Sharing out the kinetic energy in H₁₄¹³⁺ as a cube with a larger concentric octahedron

Nuclei 1–8 (charge 1) are 0.4 from the origin along (±1,±1,±1); nuclei 9–14 (charge 1) are 0.6 from the origin along ±x, ±y and ±z. They are held fixed. An electron in ℝ³, at distances r₁, …, r₁₄ from them, has H = −½Δ − 1/r₁ − … − 1/r₁₄ in atomic units. How well do fragments of fewer than 14 nuclei bound its ground energy E from below?

Bounds are rounded outwards (lower ones down, upper ones up). Gaps, and the percentages of them closed, come from the printed bounds.

The point group Oh makes the sites within {1–8} and {9–14} equivalent. The distances are
site | to 1–8 | to 9–14
1 | 0.462 (×3), 0.653 (×3), 0.8 | 0.493 (×3), 0.893 (×3)
9 | 0.493 (×4), 0.893 (×4) | 0.849 (×4), 1.2

If H is an average of Hamiltonians with charges on fewer sites, E is at least the average of their ground energies, since H's ground state is a trial state for each of these fragments. If each fragment's weight is shared among its images under Oh, it's enough to match the total charges 8 on {1–8} and 6 on {9–14}. Single atoms do best with charge 14 each and the weights 4/7 and 3/7, which gives E ≥ −98. For more sites, a search with linear programs picks weights, and charges in steps of 1. Beyond pairs it skips some sets of sites, favouring the most spread out. Pairs are certified in spheroidal coordinates, larger fragments by Birman–Schwinger.

With nearest-neighbour pairs:
−½Δ − 7/r₁ − 7/r₂ (sites 0.462 apart) ≥ −43.07, weight 1/7
−½Δ − 7/r₁ − 7/r₉ (sites 0.493 apart) ≥ −41.77, weight 6/7
The charges add up: (1/7)(14) + (6/7)(7) = 8 on {1–8}; (6/7)(7) = 6 on {9–14}. So E ≥ −(1/7)(43.07) − (6/7)(41.77) ≥ −41.96.

With all pairs:
−½Δ − 7/r₁ − 7/r₈ (sites 0.8 apart) ≥ −34.04, weight 4/7
−½Δ − 7/r₉ − 7/r₁₄ (sites 1.2 apart) ≥ −30.43, weight 3/7
The charges add up: (4/7)(14) = 8 on {1–8}; (3/7)(14) = 6 on {9–14}. So E ≥ −(4/7)(34.04) − (3/7)(30.43) ≥ −32.50.

With triples:
−½Δ − 4/r₁ − 4/r₄ − 5/r₁₄ (sites 0.653, 0.893, 0.893 apart) ≥ −22.63, weight 1/2
−½Δ − 5/r₁ − 5/r₄ − 5/r₁₄ ≥ −27.95, weight 3/10
−½Δ − 5/r₁ − 5/r₁₂ − 5/r₁₃ (sites 0.893, 0.893, 0.849 apart) ≥ −25.90, weight 1/5
The charges add up: (1/2)(8) + (3/10)(10) + (1/5)(5) = 8 on {1–8}; (1/2)(5) + (3/10)(5) + (1/5)(10) = 6 on {9–14}. So E ≥ −(1/2)(22.63) − (3/10)(27.95) − (1/5)(25.90) ≥ −24.88.

With quadruples:
−½Δ − 3/r₁ − 4/r₄ − 2/r₁₀ − 4/r₁₄ (sites 0.653, 0.493, 0.893, 0.893, 0.893, 0.849 apart) ≥ −21.26, weight 1/4
−½Δ − 4/r₁ − 4/r₄ − 1/r₁₀ − 4/r₁₄ ≥ −22.22, weight 1/2
−½Δ − 4/r₁ − 5/r₄ − 3/r₁₀ − 5/r₁₄ ≥ −30.03, weight 1/4
The charges add up: (1/4)(7) + (1/2)(8) + (1/4)(9) = 8 on {1–8}; (1/4)(6) + (1/2)(5) + (1/4)(8) = 6 on {9–14}. So E ≥ −(1/4)(21.26) − (1/2)(22.22) − (1/4)(30.03) ≥ −23.94.

All 14 nuclei together, with 20 Sturmian shells each, give −21.8991 ≤ E ≤ −21.8979 in 2.9 s. Gaps are measured from −21.8979.
fragments | site sets tried | lower | gap/(−E) | previous gap closed | added time
atoms | 2 | −98 | 348% | – | –
nearest-neighbour pairs | 2 | −41.96 | 92% | 74% | 80 ms
all pairs | 7 | −32.50 | 48% | 47% | 0.3 s
triples | 7 | −24.88 | 14% | 72% | 8.9 s
quadruples | 8 | −23.94 | 9.3% | 32% | 15 s

By weight, the chosen pairs are 0.971 apart, against 0.699 over all 91 pairs. Searching again without one pair and its equivalents takes −32.50 to −33.40 for {1,8} and −33.01 for {9,14}. The pair bound lets each fragment choose its own state, with these uncertified moments:
state | ⟨−½Δ⟩ | ⟨1/r⟩ at 1–8 | ⟨1/r⟩ at 9–14
{1,8}, charges 7, 7 | 22.1 | 4.01 | –
{9,14}, charges 7, 7 | 24.0 | – | 3.89
all 14 | 4.9 | 2.13 | 1.62
On average they pay 22.9 of kinetic energy for 55.4 of attraction, where the real state pays 4.9 for 26.8.